Local energies for a lattice exciton on a graph of six sites and nine bonds

The bonds ⟨ij⟩ are 1–2, 1–3, 1–4, 2–3, 2–4, 3–4, 4–5, 4–6, 5–6. An electron hops with amplitude −t and a hole with −t′. They have energy U on the same site and V on bonded sites. Enclose the lowest eigenvalue E₀ for
  (a) t = 3 on 1–4, 2–4, 3–4, 5–6 and 1 elsewhere; t′ = 3 on 5–6 and 2 elsewhere; U = −8; V = −1
  (b) t = 2 on 4–5, 4–6, 5–6 and 1 elsewhere; t′ = 1 on 5–6, 3 on 1–4, 2–4, 3–4 and 2 elsewhere; U = −4; V = −1

Bounds are rounded outwards (lower ones down, upper ones up). Percentages come from the rounded numbers as printed.

(a) Let ψ depend on the particles' sites, in the order named. No off-diagonal element is positive, so by Perron–Frobenius some ground state is nonnegative and has every symmetry. Up to the site permutations (1 2 3), (1 2) and (5 6), the amplitudes (with their weights) are ψ₁ on [1,1] (3), ψ₂ on [1,2] (6), ψ₃ on [1,4] (3), ψ₄ on [1,5] (6), ψ₅ on [4,1] (3), ψ₆ on [4,4] (1), ψ₇ on [4,5] (2), ψ₈ on [5,1] (6), ψ₉ on [5,4] (2), ψ₁₀ on [5,5] (2), ψ₁₁ on [5,6] (2). The weight w counts the configurations that share an amplitude. H is symmetric for the squared norm Σ wψ², and ⟨H⟩ = Σ wψ(Hψ)/Σ wψ². On the amplitudes, H acts as
  (Hψ)₁ = −8ψ₁ − 6ψ₂ − 2ψ₃ − 3ψ₅
  (Hψ)₂ = −3ψ₁ − 4ψ₂ − 2ψ₃ − 3ψ₅
  (Hψ)₃ = −2ψ₁ − 4ψ₂ − 3ψ₃ − 4ψ₄ − 3ψ₆
  (Hψ)₄ = −2ψ₃ − 5ψ₄ − 3ψ₇
  (Hψ)₅ = −3ψ₁ − 6ψ₂ − 5ψ₅ − 2ψ₆ − 2ψ₈
  (Hψ)₆ = −9ψ₃ − 6ψ₅ − 8ψ₆ − 4ψ₇ − 2ψ₉
  (Hψ)₇ = −9ψ₄ − 2ψ₆ − 4ψ₇ − ψ₁₀ − ψ₁₁
  (Hψ)₈ = −ψ₅ − 7ψ₈ − 2ψ₉
  (Hψ)₉ = −ψ₆ − 6ψ₈ − 4ψ₉ − 2ψ₁₀ − 2ψ₁₁
  (Hψ)₁₀ = −ψ₇ − 2ψ₉ − 8ψ₁₀ − 6ψ₁₁
  (Hψ)₁₁ = −ψ₇ − 2ψ₉ − 6ψ₁₀ − ψ₁₁
The row sums are −19, −12, −16, −10, −18, −29, −17, −10, −15, −17, −10, so E₀ ≥ −29 (Gershgorin).

For any positive ψ, the lowest level is a weighted average of the entry-by-entry ratios Hψ/ψ, as the overlap of ψ with that nonnegative ground state shows. So the least ratio is a lower bound (Barta), while ⟨H⟩ is an upper bound. ψ = (3, 2, 3, 1, 3, 6, 2, 1, 2, 2, 2) gives Hψ = (−51, −32, −45, −17, −50, −105, −33, −14, −28, −34, −20), with ratios of about −17, −16, −15, −17, −16.67, −17.5, −16.5, −14, −14, −17, −10. The least gives E₀ ≥ −35/2 = −17.5, and ⟨H⟩ = (−459 − 384 − 405 − 102 − 450 − 630 − 132 − 84 − 112 − 136 − 80)/(27 + 24 + 27 + 6 + 27 + 36 + 8 + 6 + 8 + 8 + 8) = −2974/185 ≤ −16.0756.

ψ = (9, 6, 8, 3, 9, 18, 6, 2, 4, 4, 3) gives Hψ = (−151, −94, −132, −49, −148, −302, −94, −31, −60, −64, −41), with ratios of about −16.78, −15.67, −16.5, −16.33, −16.44, −16.78, −15.67, −15.5, −15, −16, −13.67. The least gives E₀ ≥ −151/9 ≥ −16.7778, and ⟨H⟩ = (−4077 − 3384 − 3168 − 882 − 3996 − 5436 − 1128 − 372 − 480 − 512 − 246)/(243 + 216 + 192 + 54 + 243 + 324 + 72 + 24 + 32 + 32 + 18) ≤ −16.3317.

Hence −16.7778 ≤ E₀ ≤ −16.3317, a gap of 5.4% of the trial energy's depth below the best unsymmetrized configuration (at −8). Numerically (uncertified) E₀ ≈ −16.3717, so the lower bound has 91% of the slack.

(b) Now
  (Hψ)₁ = −4ψ₁ − 6ψ₂ − 3ψ₃ − ψ₅
  (Hψ)₂ = −3ψ₁ − 4ψ₂ − 3ψ₃ − ψ₅
  (Hψ)₃ = −3ψ₁ − 6ψ₂ − 3ψ₃ − 4ψ₄ − ψ₆
  (Hψ)₄ = −2ψ₃ − 3ψ₄ − ψ₇
  (Hψ)₅ = −ψ₁ − 2ψ₂ − 5ψ₅ − 3ψ₆ − 4ψ₈
  (Hψ)₆ = −3ψ₃ − 9ψ₅ − 4ψ₆ − 4ψ₇ − 4ψ₉
  (Hψ)₇ = −3ψ₄ − 2ψ₆ − 2ψ₇ − 2ψ₁₀ − 2ψ₁₁
  (Hψ)₈ = −2ψ₅ − 6ψ₈ − 3ψ₉
  (Hψ)₉ = −2ψ₆ − 9ψ₈ − 3ψ₉ − 2ψ₁₀ − 2ψ₁₁
  (Hψ)₁₀ = −2ψ₇ − 2ψ₉ − 4ψ₁₀ − 3ψ₁₁
  (Hψ)₁₁ = −2ψ₇ − 2ψ₉ − 3ψ₁₀ − ψ₁₁
The row sums are −14, −11, −17, −6, −15, −24, −11, −11, −18, −11, −8, so E₀ ≥ −24.

ψ = (3, 2, 3, 1, 3, 5, 2, 2, 3, 2, 2) gives Hψ = (−36, −29, −39, −11, −45, −76, −25, −27, −45, −24, −18), with ratios −12, −14.5, −13, −11, −15, −15.2, −12.5, −13.5, −15, −12, −9. The least gives E₀ ≥ −76/5 = −15.2, and ⟨H⟩ = (−324 − 348 − 351 − 66 − 405 − 380 − 100 − 324 − 270 − 96 − 72)/(27 + 24 + 27 + 6 + 27 + 25 + 8 + 24 + 18 + 8 + 8) = −1368/101 ≤ −13.5445.

ψ = (8, 6, 8, 2, 12, 20, 6, 7, 11, 5, 4) gives Hψ = (−104, −84, −112, −28, −168, −280, −76, −99, −154, −66, −53), with ratios of about −13, −14, −14, −14, −14, −14, −12.67, −14.14, −14, −13.2, −13.25. The least gives E₀ ≥ −99/7 ≥ −14.1429, and ⟨H⟩ = (−2496 − 3024 − 2688 − 336 − 6048 − 5600 − 912 − 4158 − 3388 − 660 − 424)/(192 + 216 + 192 + 24 + 432 + 400 + 72 + 294 + 242 + 50 + 32) ≤ −13.8555.

Hence −14.1429 ≤ E₀ ≤ −13.8555, a gap of 2.9% of the trial energy's depth below the best unsymmetrized configuration (at −4). Numerically E₀ ≈ −13.8752, so the lower bound has 93% of the slack.